Cutting a C₂₂H₁₆ hydrocarbon with four hexagons into fragments: lower bounds in the Hubbard model

The molecule is C₂₂H₁₆, with the SMILES C=Cc1c(C=C)c2cc3ccccc3cc2c2ccccc12. Its 22 carbons, numbered in that order, have one π orbital each, and the 25 bonds are 1–2–3–4–5–6, 7–8–…–22, 3–22, 4–7, 7–16, 9–14 and 17–22. The Hamiltonian is H = −t Σ hᵢⱼ + U Σ nᵢ↑nᵢ↓, where hᵢⱼ = Σσ (c†ᵢσ cⱼσ + h.c.) hops along a bond. Here t = 1 and U = 3, so energies are in units of t.

We bound E₀, the lowest energy of this finite lattice model with 22 π electrons, using interacting pieces of at most six atoms.

Bounds are rounded outwards (lower ones down, upper ones up), unless marked “about”. Gaps and percentages come from the printed numbers.

From above, the best determinant found, which breaks spin symmetry with |n↑ − n↓| up to 0.77, gives −14.529 and a matrix-product state of bond dimension 300 gives E₀ ≤ −16.942, with a hopping energy of −26.6. For a lower bound, put xᵢ = nᵢ − 1 and qᵢ = xᵢ²/2. Since Σxᵢ = 0, the on-site terms equal 3Σqᵢ. If H is cut into pieces, E₀ is at least the sum of their lowest eigenvalues, each taken over all electron numbers N and spins S (Anderson's bound).

Start with the stars (an atom and its neighbours). A piece that lies inside a larger one is dropped. Each term is shared equally among those of the 20 pieces that contain it. Like pieces share a row.

piece | how many | N, S | energy ≥
−h₁₂ − (1/2)h₂₃ + 3q₁ + (3/2)q₂ + (3/4)q₃ | 2 | 3, 1/2 | −1.35085
−(1/2)(h₂₃ + h₃₄ + h₃,₂₂) + (3/2)q₂ + (3/4)(q₃ + q₄ + q₂₂) | 2 | 4, 1 | −1.22802
−(1/2)(h₃,₂₂ + h₁₇,₂₂ + h₂₁,₂₂) + (3/4)(q₃ + q₁₇ + q₂₂) + q₂₁ | 4 | 4, 1 | −1.26664
−(1/2)(h₇₈ + h₈₉) + (3/4)(q₇ + q₉) + q₈ | 2 | 3, 1/2 | −0.96715
−(1/2)(h₈₉ + h₉,₁₀ + h₉,₁₄) + q₈ + q₁₀ + (3/4)(q₉ + q₁₄) | 2 | 4, 1 | −1.24254
−(1/2)(h₉,₁₀ + h₁₀,₁₁) + (3/4)q₉ + q₁₀ + q₁₁ | 4 | 3, 1/2 | −0.93882
−(1/2)(h₁₀,₁₁ + h₁₁,₁₂) + q₁₀ + q₁₁ + q₁₂ | 4 | 3, 1/2 | −0.91005

So E₀ ≥ −2×1.35085 − 2×1.22802 − 4×1.26664 − 2×0.96715 − 2×1.24254 − 4×0.93882 − 4×0.91005 = −22.03916. The pieces' ground states disagree: ⟨h₁₇,₁₈⟩ is 1.04 in {16, 17, 18, 22} but 1.37 in {17, 18, 19} (the trial state has 1.06), and ⟨q₃⟩ is 0.056 in {1, 2, 3} but 0.198 in {2, 3, 4, 22} (the trial state has 0.158). Moving a little of a term to the piece where it contributes the higher energy raises the sum.

The next table tunes the shares, then adds a free-electron piece that spans the whole graph (its minimum is −Σ|one-electron levels|), and then lets overlapping pieces trade terms Sᵢ·Sⱼ, xᵢxⱼ and longer hops that cancel in the sum. A linking piece is a bond that those rings miss, with its neighbours if that makes at most six.

pieces | how many | atoms in each | equal | tuned | free piece | trades | gap/hopping energy | seconds
bonds | 25 | 2 | −36.30 | −36.16 | −25.81 | −25.81 | 33% | 5.9
stars | 20 | 3–4 | −22.04 | −19.74 | −19.74 | −19.68 | 10% | 7.7
connected triples | 36 | 3 | −24.55 | −22.66 | −21.49 | −21.41 | 17% | 17
hexagons with linking pieces | 6 | 5–6 | −20.70 | −20.29 | −19.77 | −19.56 | 9.8% | 18
connected sets of four | 62 | 4 | −24.70 | −19.52 | −19.52 | −18.91 | 7.4% | 130
bonds with all their neighbours | 23 | 4–6 | −22.06 | −19.14 | −19.14 | −18.28 | 5.0% | 99

For the bonds with all their neighbours, the three steps remove 57%, 0% and 17% of the equal shares' gap. The connected sets of four end above the hexagons with linking pieces, although the latter have up to six atoms. Without the free piece, the tuned bonds do worse than simply dropping U, which gives about −30.02.

Here is a whole certificate on the hexagons with linking pieces, with the shares from the column “free piece” rounded. A piece's slack is its mean in the trial state less its bound.

piece | copies | N, S | energy ≥ | slack
−(h₁₂ + h₂₃) − 0.4h₃₄ − 0.7h₃,₂₂ + 3(q₁ + q₂) + 3.1q₃ − 0.1q₄ + 0.9q₂₂ | 1 | 4, 0 or 6, 0 | −2.291 | 0.333
−0.5h₃₄ − (h₄₅ + h₅₆) − 0.6h₄₇ − 0.1q₃ + 3.1q₄ + 3(q₅ + q₆) + 0.9q₇ | 1 | 5, 1/2 | −2.251 | 0.258
−0.1h₄₇ − 0.2(h₇,₁₆ + h₁₇,₂₂) − 0.3h₁₆,₁₇ + 0.5q₇ + 1.3q₁₆ + 1.2q₁₇ + 0.4q₂₂ | 1 | 5, 1/2 | −0.493 | 0.340
−0.7h₇₈ − 0.3(h₇,₁₆ + h₉,₁₄) − 0.6(h₈₉ + h₁₄,₁₅ + h₁₅,₁₆) + 1.6q₇ + 3(q₈ + q₁₅) + 1.3(q₉ + q₁₄) + 1.7q₁₆ | 1 | 6, 0 | −2.014 | 0.544
−0.7(h₉,₁₀ + h₁₃,₁₄) − 0.3h₉,₁₄ − (h₁₀,₁₁ + h₁₁,₁₂ + h₁₂,₁₃) + 1.7(q₉ + q₁₄) + 3(q₁₀ + q₁₁ + q₁₂ + q₁₃) | 1 | 6, 0 | −3.323 | 0.367
−0.7(h₁₇,₁₈ + h₂₁,₂₂) − 0.3h₁₇,₂₂ − 0.9h₁₈,₁₉ − (h₁₉,₂₀ + h₂₀,₂₁) + 1.8q₁₇ + 3(q₁₈ + q₁₉ + q₂₀ + q₂₁) + 1.7q₂₂ | 1 | 6, 0 | −3.205 | 0.293
−0.1(h₃₄ + h₁₈,₁₉) − 0.3(h₃,₂₂ + h₄₇ + h₇₈ + h₉,₁₀ + h₁₃,₁₄ + h₁₇,₁₈ + h₂₁,₂₂) − 0.5(h₇,₁₆ + h₁₇,₂₂) − 0.4(h₈₉ + h₉,₁₄ + h₁₄,₁₅ + h₁₅,₁₆) − 0.7h₁₆,₁₇ | 1 | free | −6.324 | 0.823

So E₀ ≥ −2.291 − 2.251 − 0.493 − 2.014 − 3.323 − 3.205 − 6.324 = −19.901. The slacks add up to 2.958, which is this certificate's gap up to rounding, and 28% of that lies in the free piece. The best entry in the table of all the cuts gives −18.28 ≤ E₀ ≤ −16.942.